Blume–Capel model on the square-hexagon-dodecagon lattice, with J₁, J₁′, J₂, h and D

The infinite square-hexagon-dodecagon lattice has sites (1,−4), (3,−4), (4,−3), (4,−1), (−4,1), (3,1), (4,2), (−4,3), (1,3), (−3,4), (−1,4), (2,4), repeated with periods (5,5) and (−5,10), with metric R² = x² + xy + y². Each site has a spin S = 0 or ±1, and H = Σ J SᵢSⱼ + Σ D Sᵢ² − Σ h Sᵢ, counting each pair once, with couplings labelled by symmetry class.

class | R² | example | pairs per site
1 | 3 | (3,1) to (4,2) | 1/2
1′ | 3 | (4,−1) to (3,1) | 1/2
2 | 4 | (3,1) to (1,3) | 1/2

Bound the ground-state energy per site, E₀, for (J₁, J₁′, J₂, h, D) = (−3, −3, 1, 1, 1), (3, −2, −1, 1, 1) and (−20, 21, 10, 1, 5).

With spatial averages M = ⟨S⟩, Q = ⟨S²⟩ and C = ⟨SᵢSⱼ⟩, the energy per site is E = (1/2)J₁C₁ + (1/2)J₁′C₁′ + (1/2)J₂C₂ − hM + DQ. An inequality that holds in every state of a small cluster can be averaged over all the cluster's symmetry images. That makes it a linear constraint on these moments in any configuration, periodic or not. Below, a, b, c, … are the values on a cluster's sites, in order, and brackets give the classes of their pairs. Each step adds a constraint that the last optimum violates, and minimizes E again. The steps were picked from a wider search, with the final certificate known.

For (−3, −3, 1, 1, 1), E = −M + Q − (3/2)C₁ − (3/2)C₁′ + (1/2)C₂. Term by term, E ≥ −9/2 at the moments (M, Q, C₁, C₁′, C₂) = (1, 0, 1, 1, −1).
On the site a (3,1), the integer N = a has ⟨N⟩ = M and ⟨N²⟩ = Q, so N(N−1) ≥ 0 gives L₁ = −M + Q ≥ 0. It was −1 at the last optimum; now linear programming gives E ≥ −7/2 at (1, 1, 1, 1, −1).
On (3,1), (1,3) [in class 2], (a+b)(a+b−1) ≥ 0 gives L₂ = −M + Q + C₂ ≥ 0. It was −1; now E ≥ −3 at (1, 1, 1, 1, 0).
On the sites of L₂, (a+b−1)(a+b−2) ≥ 0 gives L₃ = 1 − 3M + Q + C₂ ≥ 0. It was −1, but (1/2, 1/2, 1, 1, 0) still reaches −3.
On (3,1), (4,2) [in class 1], (a−b)(a−b−1) ≥ 0 gives L₄ = Q − C₁ ≥ 0. It was −1/2; now E ≥ −11/4 at (1/2, 1, 1, 1, −1/2).
On the sites of L₂, −a − b + ab ≥ −1 in all 3² states, so L₅ = 1 − 2M + C₂ ≥ 0. It was −1/2; now E ≥ −5/2 at (1, 1, 1, 1, 1).
The certificate is E + 5/2 = L₄ + (1/2)L₅ + (1/2)(1 − C₁) + (3/2)(1 − C₁′), in which no term is negative. From above, a search of periodic cells suggests S = −1 where x − y ≡ 2 mod 3; otherwise S = +1 (12-site cell). Per cell SᵢSⱼ sums to 6 over 6, 6 over 6 and −6 over 6 pairs, and the moments are (0, 1, 1, 1, −1), so E₀ = −5/2.
Relative to the ordering energy (a uniformly random configuration’s energy minus this one’s), 2/3 + 5/2 = 19/6, the gap went 63%, 32%, 16%, 16%, 7.9%, 0, and dropping one constraint reopens it to 16% (L₄) or 7.9% (L₅).

For (3, −2, −1, 1, 1), E = −M + Q + (3/2)C₁ − C₁′ − (1/2)C₂. With L₁ to L₅, E ≥ −3 at (1, 1, −1, 1, 1).
On the sites of L₄, (a+b)(a+b−1) ≥ 0 gives L₆ = −M + Q + C₁ ≥ 0. It was −1; now E ≥ −2 at (0, 1, −1, 1, 1).
On the 5-site cluster a (4,−1), b (7,−1), c (3,1), d (6,1), e (4,2), add these lines, whose means follow the arrows:
  2ce + bd → 3C₁
  −ac − 2de → −3C₁′
  ab − cd → 0, in a further class 4, with R² = 9
Over 3⁵ states the least sum is −4, so L₇ = 4 + 3C₁ − 3C₁′ ≥ 0. It was −2; now E ≥ −5/3 at (2/3, 1, −1/3, 1, 1).
On the sites of L₄, −a − b + ab ≥ −1 in all 3² states, so L₈ = 1 − 2M + C₁ ≥ 0. It was −2/3, but (1/3, 2/3, −1/3, 1, 1) still reaches −5/3.
On the sites of L₂, (a−b)(a−b−1) ≥ 0 gives L₉ = Q − C₂ ≥ 0. It was −1/3; now E ≥ −3/2 at (1/3, 2/3, −1/3, 1, 2/3).
On the sites of L₇, add:
  −(b + c + e) → −3M
  5e² + 4d² + 3c² + 2a² + b² → 15Q
  4ce + 2bd → 6C₁
  −4ac − 8de → −12C₁′
  2ab − 2cd → 0, in class 4
Over 3⁵ states the least sum is 0, so L₁₀ = −M + 5Q + 2C₁ − 4C₁′ ≥ 0. It was −5/3; now E ≥ −17/12 at (1/6, 5/6, −2/3, 2/3, 5/6).
The certificate is E + 17/12 = (1/4)L₆ + (4/15)L₇ + (7/20)L₈ + (1/2)L₉ + (1/20)L₁₀. Take S = 0 at (2,−6), (4,−6), (−4,1), (3,1), (−4,3), (1,3); S = −1 at (−1,−6), (7,−6), (−2,−4), (6,−4), (−4,−2), (6,−2), (−6,−1), (7,−1), (−4,6), (−2,6), (−6,7), (−1,7); otherwise S = +1, with periods (15,0), (0,15) (36-site cell). Per cell SᵢSⱼ sums to −12 over 18, 12 over 18 and 15 over 18 pairs, which matches the optimum, so E₀ = −17/12.
Relative to the ordering energy, 2/3 + 17/12 = 25/12, the gap went 76%, 28%, 12%, 12%, 4.0%, 0, and dropping one constraint reopens it to 4.0% (L₆), 16% (L₇), 9.3% (L₈), 4.0% (L₉) or 4.0% (L₁₀). For general couplings the multipliers are (2J₁ + 2J₁′ + J₂ − 2h + 2D)/4 on L₆, (4J₁ − J₁′ − 2J₂ − 4h − 4D)/30 on L₇, (14h − 4J₁ − 4J₁′ − 3J₂ − 6D)/20 on L₈, −J₂/2 on L₉ and (J₂ + 2h + 2D − 2J₁ − 2J₁′)/20 on L₁₀. Varying J₂ alone, the proof holds for −2 ≤ J₂ ≤ 0. Below −2 the structure is beaten by S = −1 at (6,1), (8,1), (4,2), (2,4), (1,6), (1,8); otherwise S = +1, with periods (5,5), (−5,10) (12-site cell), with moments (0, 1, −1, 1/3, 1). Above 0 it is beaten by S = 0 at (4,2), (1,3); S = −1 at (4,−3), (8,1), (−3,4), (1,8); otherwise S = +1, with periods (5,5), (−5,10) (12-site cell), with moments (1/6, 5/6, −2/3, 2/3, −2/3).

For (−20, 21, 10, 1, 5), E = −M + 5Q − 10C₁ + (21/2)C₁′ + 5C₂. With L₁ to L₁₀, E ≥ −41/2 at (0, 1, 1, −1, −1).
On the sites of L₇, add:
  −bd − 2ce → −3C₁
  2de + ac → 3C₁′
  ab − cd → 0, in class 4
Over 3⁵ states the least sum is −4, so L₁₁ = 4 − 3C₁ + 3C₁′ ≥ 0. It was −2; now E ≥ −33/2 at (−2/3, 1/3, 1/3, −1, −1).
On the sites of L₂, (a+b)(a+b+1) ≥ 0 gives L₁₂ = M + Q + C₂ ≥ 0. It was −4/3; now E ≥ −83/6 at (0, 1/3, 1/3, −1, −1/3).
The certificate is E + 83/6 = 3L₂ + (10/3)L₁₁ + 2L₁₂ + (1/2)(1 + C₁′). Take S = −1 at (2,−11), (1,−7), (4,−6), (4,−1), (−12,1), (8,1), (−6,2), (4,2), (1,3), (−3,4), (1,6), (1,11); otherwise S = +1, with periods (5,5), (15,−15) (24-site cell). Per cell SᵢSⱼ sums to 4 over 12, −12 over 12 and −12 over 12 pairs, and the moments are (0, 1, 1/3, −1, −1), so E₀ = −83/6.
Relative to the ordering energy, 10/3 + 83/6 = 103/6, the gap went 39%, 16%, 0, and dropping one constraint reopens it to 7.8% (L₂), 39% (L₁₁) or 16% (L₁₂). The simpler choice of S = −1 at (4,−3), (6,1), (−3,4), (1,6); otherwise S = +1, with periods (5,5), (−5,10) (12-site cell) has moments (1/3, 1, 1, −1/3, −1/3), so the certificate's nonzero terms are L₂ = 1/3, L₁₂ = 1 and 1 + C₁′ = 2/3, and it lies 3·(1/3) + 2·1 + (1/2)·(2/3) = 10/3 above the lower bound.

The searches whose results were kept took 0.4 s.